An electron on a dipole of charges ±1 at a separation of 5: a lower bound from the local energy, built term by term

An electron moves around two fixed point charges on the z axis: A, of charge 1, at z = −2.5, and B, of charge −1, at z = 2.5. Its distances are a from A and b from B. E is the ground-state energy. In atomic units, without the constant Coulomb energy between A and B,
  H = −∇²/2 + V, with V = 1/b − 1/a.
A large variational calculation gives E ≈ −0.303548 (computed), and the continuum starts at 0. The task is to prove a lower bound without a basis set.

The configurations are |a − b| ≤ 5 ≤ a + b. Let c = (a² + b² − 25)/(2ab), the cosine of the angle between the directions to A and B. The lowest state is unique and has no nodes, so it is a function of a and b. With Δ = ∇²,
  |∇a|² = 1, |∇b|² = 1, ∇a·∇b = c, Δa = 2/a, Δb = 2/b.

The local energy of φ = exp(−S) is
  W = Hφ/φ = V + ΔS/2 − |∇S|²/2.
For any state ψ of this form, integration by parts gives ⟨ψ|H − W|ψ⟩ = ∫|∇ψ − ψ∇φ/φ|²/2 ≥ 0, so E ≥ inf W (Barta's inequality). Here S must be finite inside the region. It may have cusps, but no kink across a surface, which would add a delta function to W. W is concave in the coefficients of S, so optimizing them is a convex problem with one constraint for each configuration, and only a few constraints are active. Adding a multiple of f to S changes W at the rate Δf/2 − ∇S·∇f. It can raise the best bound by at most its coefficient times the sum of these rates, weighted by the active constraints' Lagrange multipliers. Limits are for ε → 0⁺. Where W diverges, the constraint is that its leading coefficient is not negative, and the rates are those of that coefficient. The rates use the printed coefficients. Multipliers and optimized values are only computed. The multipliers add up to 1, apart from those where W diverges, and negligible ones are left out. “Proved” means that W ≥ the bound, with its denominators cleared, was verified rigorously for all configurations by Bernstein subdivision. Proved bounds are rounded down, and the gaps and their percentages come from the bounds and E as printed.

Start with S = αa + βb, for which
  W = (α − 1)/a + (β + 1)/b − α²/2 − β²/2 − αβc.
With β = −0.1 and α = 1.003, E ≥ −0.408 is proved, which leaves a gap of 0.10 to the computed E.
At the optimum, the active constraints are:
  (1) a = 1/ε, b = 1/ε + 5 (far away, on the axis, on the side of A): W → −α²/2 − αβ − β²/2, multiplier 0.6
  (2) a = 0.41, b = 4.59 (between A and B, on the side of A): multiplier 0.4
Constraint (2) lies on a = 2.5 + 0.5ℓ, b = 2.5 − 0.5ℓ for some ℓ, where
  W = −(α − β)²/2 + 2(α − 1)/(5 + ℓ) + 2(β + 1)/(5 − ℓ).

Each new term comes from a scan of simple ones, with constants sized from the variational wave function. Every candidate in turn is added, with all the coefficients roughly optimized, and one is picked by how much of the gap it closes, with a penalty for a long Δf. The other candidates shown are sampled afterwards, favouring those that gain, but leaving out any that beat it or nearly tie. Pairs of the candidates shown are tried too, though some may be skipped. A pair is kept only if it looks clearly better than those tried that include the term picked and have no tiny coefficient. The search also tries dropping a term that it added earlier, or changing any constant in it. These tries are reported only when they are adopted.

Round 1. About 50 candidates are tried for a term γf, including these:
  f = a/(2 + b), Δf = 2/(a(2 + b)) − 2a/(b(2 + b)²) − 2c/(2 + b)² + 2a/(2 + b)³.
  f = a/(5 + b), Δf = 2/(a(5 + b)) − 2a/(b(5 + b)²) − 2c/(5 + b)² + 2a/(5 + b)³.
  f = ln(10 + a² + b²), Δf = 4(55 + a² + b²)/(10 + a² + b²)².
  f = (a − b)²/(20 + (a − b)²), Δf = 40(500 − 135a² + 270ab − 135b² + a⁴ − 4a³b + 6a²b² − 4ab³ + b⁴)/(ab(20 + a² − 2ab + b²)³).
  f = ab/(20 + a + b), Δf = 2a/(b(20 + a + b)) + 2b/(a(20 + a + b)) + 2c/(20 + a + b) − 2a(2 + c)/(20 + a + b)² − 2b(2 + c)/(20 + a + b)² + 4ab(1 + c)/(20 + a + b)³.
With all the coefficients optimized again:
  f | rates at (1), (2) | weighted sum | best γ | bound
  a/(2 + b) | 0, 0.21 | 0.084 | 0.71 | −0.347
  a/(5 + b) | 0, 0.14 | 0.056 | 1.8 | −0.307
  ln(10 + a² + b²) | 0, 0.45 | 0.18 | 0.38 | −0.340
  (a − b)²/(20 + (a − b)²) | 0, −0.051 | −0.020 | −0.32 | −0.400
  ab/(20 + a + b) | −0.45, 0.22 | −0.18 | −0.57 | −0.311
Keep a/(5 + b), so that S = αa + βb + γa/(5 + b).
With γ = 1.81, β = −0.037 and α = 0.8208, E ≥ −0.3072 is proved, which leaves a gap of 0.0037.
At the optimum, the active constraints are:
  (1) a = 1, b = 5.14 (on the side of A): multiplier 0.98
  (2) a = 1/ε, b = 1/ε + 5 (far away, on the axis, on the side of A): W → −α²/2 − αβ − β²/2, multiplier 0.02

Round 2. About 45 candidates are tried for a term δf, including these:
  f = a²/(5 + a), Δf = 6/(5 + a) − 6a/(5 + a)² + 2a²/(5 + a)³.
  f = ln(100 + a² + b²), Δf = 4(325 + a² + b²)/(100 + a² + b²)².
  f = (a − b)², Δf = 12 − 4a/b − 4b/a − 4c.
  f = ln(8 − a + b), Δf = −2/(a(8 − a + b)) + 2/(b(8 − a + b)) + 2(c − 1)/(8 − a + b)².
With all the coefficients optimized again:
  f | rates at (1), (2) | weighted sum | best δ | bound
  a²/(5 + a) | 0.12, −0.78 | 0.10 | 0.012 | −0.3061
  ln(100 + a² + b²) | 0.013, 0 | 0.013 | 0.21 | −0.3048
  (a − b)² | 1.5, 0 | 1.5 | 0.00098 | −0.3057
  ln(8 − a + b) | −0.0052, 0 | −0.0051 | −0.31 | −0.3056
Keep ln(100 + a² + b²), so that S = αa + βb + γa/(5 + b) + δ ln(100 + a² + b²).
With δ = 0.21, γ = 1.87, β = −0.0551 and α = 0.813, E ≥ −0.30481 is proved, which leaves a gap of 0.0013.
At the optimum, the active constraints are:
  (1) a = 1.48, b = 5.72 (on the side of A): multiplier 0.8
  (2) a = 1.2, b = 3.8 (between A and B, on the side of A): multiplier 0.2
  (3) a = ε, b = 5 + ε (at A): εW → α + γ/10 − 1, multiplier 0.28

Round 3. About 40 candidates are tried for a term ηf, including these:
  f = a/(a + b), Δf = 2/(a(a + b)) − 2(2 + c)/(a + b)² − 2a/(b(a + b)²) + 4a(1 + c)/(a + b)³.
  f = ln(1 + a²), Δf = 6/(1 + a²) − 4a²/(1 + a²)².
  f = (a − b)³, Δf = −6a²/b + 30a + 6b²/a − 30b − 12ac + 12bc.
  f = ln(a² + b²), Δf = 4(25 + a² + b²)/(a² + b²)².
  f = 1/(a + b), Δf = −50/(ab(a + b)³).
  f = ab/(2 + a + b), Δf = 2a/(b(2 + a + b)) + 2b/(a(2 + a + b)) + 2c/(2 + a + b) − 2a(2 + c)/(2 + a + b)² − 2b(2 + c)/(2 + a + b)² + 4ab(1 + c)/(2 + a + b)³.
With all the coefficients optimized again:
  f | rates at (1), (2), (3) | weighted sum | best η | bound
  a/(a + b) | −0.0391, −0.106, 0.2 | 0.0035 | no gain (meaning under about 1% of what is left to gain)
  ln(1 + a²) | −0.38, −0.34, 0 | −0.37 | −0.00083 | −0.30456
  (a − b)³ | −7.1, −64, 75 | 2.5 | 0.000031 | −0.30476
  ln(a² + b²) | −0.15, 0.68, 0 | 0.016 | 0.0024 | −0.30478
  1/(a + b) | 0.021, −0.044, −0.04 | −0.0032 | −0.12 | −0.30457
  ab/(2 + a + b) | −0.204, −0.156, 0.714 | 0.0055 | no gain
Keep ln(1 + a²), so that S = αa + βb + γa/(5 + b) + δ ln(100 + a² + b²) + η ln(1 + a²).
With η = −0.0008, δ = 0.226, γ = 1.89, β = −0.0561 and α = 0.8111, E ≥ −0.30459 is proved, which leaves a gap of 0.0010.
At the optimum, the active constraints are:
  (1) a = 1.63, b = 6.26 (on the side of A): multiplier 0.55
  (2) a = 0.5, b = 5 (on the side of A): multiplier 0.25
  (3) a = 1.35, b = 3.65 (between A and B, on the side of A): multiplier 0.2

Round 4. About 35 candidates are tried for a term ζf, including these:
  f = b/(2 + a), Δf = 2/(b(2 + a)) − 2b/(a(2 + a)²) − 2c/(2 + a)² + 2b/(2 + a)³.
  f = b/(5 + a), Δf = 2/(b(5 + a)) − 2b/(a(5 + a)²) − 2c/(5 + a)² + 2b/(5 + a)³.
  f = b²/(10 + b²), Δf = 6/(10 + b²) − 14b²/(10 + b²)² + 8b⁴/(10 + b²)³.
  f = a/(a + b).
  f = ln(a + b), Δf = 2/(a(a + b)) + 2/(b(a + b)) − 2(1 + c)/(a + b)².
With all the coefficients optimized again:
  f | rates at (1), (2), (3) | weighted sum | best ζ | bound
  b/(2 + a) | 0.057, −0.41, 0.72 | 0.073 | 0.0034 | −0.30443
  b/(5 + a) | −0.041, −0.10, 0.29 | 0.010 | 0.027 | −0.30441
  b²/(10 + b²) | −0.040, 0.00096, 0.16 | 0.010 | 0.043 | −0.30431
  a/(a + b) | −0.0339, 0.134, −0.129 | −0.011 | −0.029 | −0.30440
  ln(a + b) | −0.145, 0.183, 0.203 | 0.0066 | 0.051 | −0.30438
Keep b²/(10 + b²), so that S = αa + βb + γa/(5 + b) + δ ln(100 + a² + b²) + η ln(1 + a²) + ζb²/(10 + b²).
With ζ = 0.04, η = −0.0016, δ = 0.31, γ = 1.9, β = −0.0664 and α = 0.8103, E ≥ −0.30434 is proved, which leaves a gap of 0.00079.
At the optimum, the active constraints are:
  (1) a = 1.88, b = 5.74 (on the side of A): multiplier 0.66
  (2) a = 0.41, b = 5.02 (on the side of A): multiplier 0.23
  (3) a = 1.6, b = 3.4 (between A and B, on the side of A): multiplier 0.11

Round 5. Try other constants in the term ln(1 + a²), written as ln(k + a²):
  k = 0.2: −0.30463
  k = 0.5: −0.30446
  k = 3: −0.30411
  k = 5: −0.30408
Keep k = 5, so that S = αa + βb + γa/(5 + b) + δ ln(100 + a² + b²) + η ln(5 + a²) + ζb²/(10 + b²).
With ζ = 0.1, η = −0.0116, δ = 0.493, γ = 1.92, β = −0.08573 and α = 0.808, E ≥ −0.30409 is proved, which leaves a gap of 0.00054.
At the optimum, the active constraints are:
  (1) a = 0.82, b = 5.23 (on the side of A): multiplier 0.51
  (2) a = 1.63, b = 4.31 (on the side of A): multiplier 0.23
  (3) a = 3.3, b = 7.4 (on the side of A): multiplier 0.22
  (4) a = 1.8, b = 3.2 (between A and B, on the side of A): multiplier 0.04
  (5) a = ε, b = 5 + ε (at A): εW → α + γ/10 − 1, multiplier 0.14

Round 6. About 18 candidates are tried for a term κf, including these:
  f = a², Δf = 6. It makes ε²W → −2κ² at a = 1/ε + 5, b = 1/ε, so κ = 0.
  f = (a − b)³.
  f = ln(1 + a²).
  f = 1/(a + b).
With all the coefficients optimized again:
  f | rates at (1), (2), (3), (4), (5) | weighted sum | best κ | bound
  (a − b)³ | 3.15, −42.2, −4.60, −28.9, 75 | 0.23 | no gain
  ln(1 + a²) | 0.35, −0.51, −0.41, −0.63, 0 | −0.054 | −0.00023 | −0.30407
  1/(a + b) | 0.0086, 0.0027, 0.014, −0.035, −0.04 | 0.0011 | 0.090 | −0.30398
Keep 1/(a + b), so that S = αa + βb + γa/(5 + b) + δ ln(100 + a² + b²) + η ln(5 + a²) + ζb²/(10 + b²) + κ/(a + b).
With κ = 0.09, ζ = 0.14, η = −0.0162, δ = 0.52, γ = 1.993, β = −0.0881 and α = 0.80434, E ≥ −0.30401 is proved, which leaves a gap of 0.00046.

In all, S = 0.80434a − 0.0881b + 1.993a/(5 + b) + 0.52 ln(100 + a² + b²) − 0.0162 ln(5 + a²) + 0.14b²/(10 + b²) + 0.09/(a + b)
gives E ≥ −0.30401. The gap is 0.44% of the first one, and 0.15% of the binding energy. Optimized, all the terms give −0.30398, and leaving out one that was added earlier would give:
  without a/(5 + b): −0.3140
  without ln(100 + a² + b²): −0.30549
  without ln(5 + a²): −0.30457
  without b²/(10 + b²): −0.30452